Bounds on the magnetization of the site-dependent Hubbard model on the diamond chain at n = 1

Spin-½ electrons move on an infinite one-dimensional lattice with sites A, B and C in each cell. Each cell's bonds, with the far end's cell offset in brackets, are A–B, A–C, B–A(1), C–A(1). Coordination numbers are 4 for A, and 2 for B and C.

  H = −Σ_bonds t T_ij + Σ_sites (U/2) q_i²,

with T_ij = Σ_σ (c†_iσ c_jσ + h.c.) and q_i = n_i − 1. Here t = 1; U = 6 on A; U = 0 on B and C. There is n = 1 electron per site. Let m be twice the total Sᶻ per site, and e(m) the lowest energy per site at that m. How large can m be in a ground state, with and without a field term −b m?

Bounds are rounded outwards (lower ones down, upper ones up), the lines' intercepts down and trial values Φ up; a tiny safety margin can shift even round values. Percentages come from the printed numbers, and the percentage of saturation is rounded up.

Lower bounds come from Anderson's argument. In a symmetry-averaged state equivalent terms have equal means, so one cell of H − 2bSᶻ has the same mean as any cluster operator h with the same total coefficient for each type of term. That mean is at least the lowest level of h over all particle numbers. The equivalent sites are B ~ C. The coefficients are optimized on the sites A0 B0 C0 A1, and then on A0 B0 C0 A1 B1 C1 A2 B2, there with T_ij and S_i·S_j allowed on further pairs (S_i the spin at i), in 58 s a point. Sites are named by position, so B1 is site B of cell 1. Upper bounds are from matrix-product states of bond dimension up to 56. The gap between the two is given relative to the energy 0.805 that the lowest trial state gains over uncorrelated sites, filled at random so as to minimize just the on-site terms. These have energy 0.

At m = 1/9, with sites numbered from 1 as listed, the coefficients on four sites, at b = 0, round to
  h = −4(T_12 + T_13 + T_24 + T_34)/4 + 3(q_1² + q_4²)/2.
With 0, 1, 2, … electrons the lowest levels are about 3.00, 0.11, −2.39, −3.069, −3.069, −3.069, −2.39, 0.11, 3.00. The proved minimum gives e ≥ −3.0691/3 ≥ −1.024.

At m = 7/9, the coefficients on four sites, at b = 2.084, round to
  h = −4(T_12 + T_13 + T_24 + T_34)/4 + 3(q_1² + q_4²)/2 − 4.168(Sᶻ_1 + Sᶻ_4)/2 − 8.336(Sᶻ_2 + Sᶻ_3)/2.
The levels are about 3.00, −1.33, −3.87, −5.95, −6.252, −5.95, −3.87, −1.33, 3.00. The proved minimum gives e ≥ [−6.2521 + 2.084 × 7/3]/3 ≥ −0.464.

The table's other lower bounds, including all those on 8 sites, come from separate certificates that are not shown. Unless stated otherwise, what follows uses the better lower bound in each row. Full polarization is m = 1. Each certificate holds at every m, as a line of slope b below e(m).
m | lower bound, 4 sites | lower bound, 8 sites | upper bound | gap | the better bound's line
0 | −1.024 | −0.866 | −0.805 | 7.6% | −0.866
1/9 | −1.024 | −0.866 | −0.805 | 7.6% | −0.866
1/3 | −1.024 | −0.865 | −0.805 | 7.5% | −0.887 + 0.064m
5/9 | −0.927 | −0.749 | −0.698 | 6.3% | −1.358 + 1.095m
2/3 | −0.695 | −0.604 | −0.567 | 4.6% | −1.562 + 1.437m
7/9 | −0.464 | −0.425 | −0.396 | 3.6% | −1.913 + 1.912m
The fully polarized state is a single product state, with e(1) = 0 exactly.

Without a field, no line may lie above a trial energy at the ground state's m. Here the state with m = 0 reaches −0.805, so m ≤ (−0.805 + 1.358)/1.095 ≤ 0.51. That is 51% of saturation at most. By convexity and spin reversal e(0) is the minimum, so full polarization costs at least 0.000 + 0.805 = 0.805 and at most 0.000 + 0.866 = 0.866 per site. To beat the state with m = 7/9, saturation needs b ≥ (0.000 + 0.396)/(2/9) ≥ 1.782.

In a field, m minimizes e − bm. A line a + sm and a trial value Φ of e − bm then require a + (s − b)m ≤ Φ.
  At b = 0.4 the state with m = 1/3 reaches −0.938, so m ≥ (−0.938 + 0.866)/(0 − 0.4) ≥ 0.18 and m ≤ (−0.938 + 1.562)/(1.437 − 0.4) ≤ 0.61.
  At b = 0.8 the state with m = 5/9 reaches −1.142, so m ≥ (−1.142 + 0.887)/(0.064 − 0.8) ≥ 0.34 and m ≤ (−1.142 + 1.562)/(1.437 − 0.8) ≤ 0.66.
  At b = 1.1 the state with m = 5/9 reaches −1.309, so m ≥ (−1.309 + 0.887)/(0.064 − 1.1) ≥ 0.40 and m ≤ (−1.309 + 1.913)/(1.912 − 1.1) ≤ 0.75.
  At b = 1.5 the state with m = 2/3 reaches −1.567, so m ≥ (−1.567 + 1.358)/(1.095 − 1.5) ≥ 0.51 and m ≤ (−1.567 + 1.913)/(1.912 − 1.5) ≤ 0.84.

Convexity also brackets the field that holds a given m between chords (lower limits under 0.01 are left out):
  m = 1/9: b ≤ (−0.805 + 0.866)/(2/9) ≤ 0.28
  m = 1/3: b ≤ (−0.698 + 0.865)/(2/9) ≤ 0.76
  m = 5/9: b ≥ (−0.749 + 0.805)/(2/9) ≥ 0.25 and b ≤ (−0.396 + 0.749)/(2/9) ≤ 1.59
  m = 2/3: b ≥ (−0.604 + 0.698)/(1/9) ≥ 0.84 and b ≤ (0.000 + 0.604)/(1/3) ≤ 1.82
  m = 7/9: b ≥ (−0.425 + 0.567)/(1/9) ≥ 1.27 and b ≤ (0.000 + 0.425)/(2/9) ≤ 1.92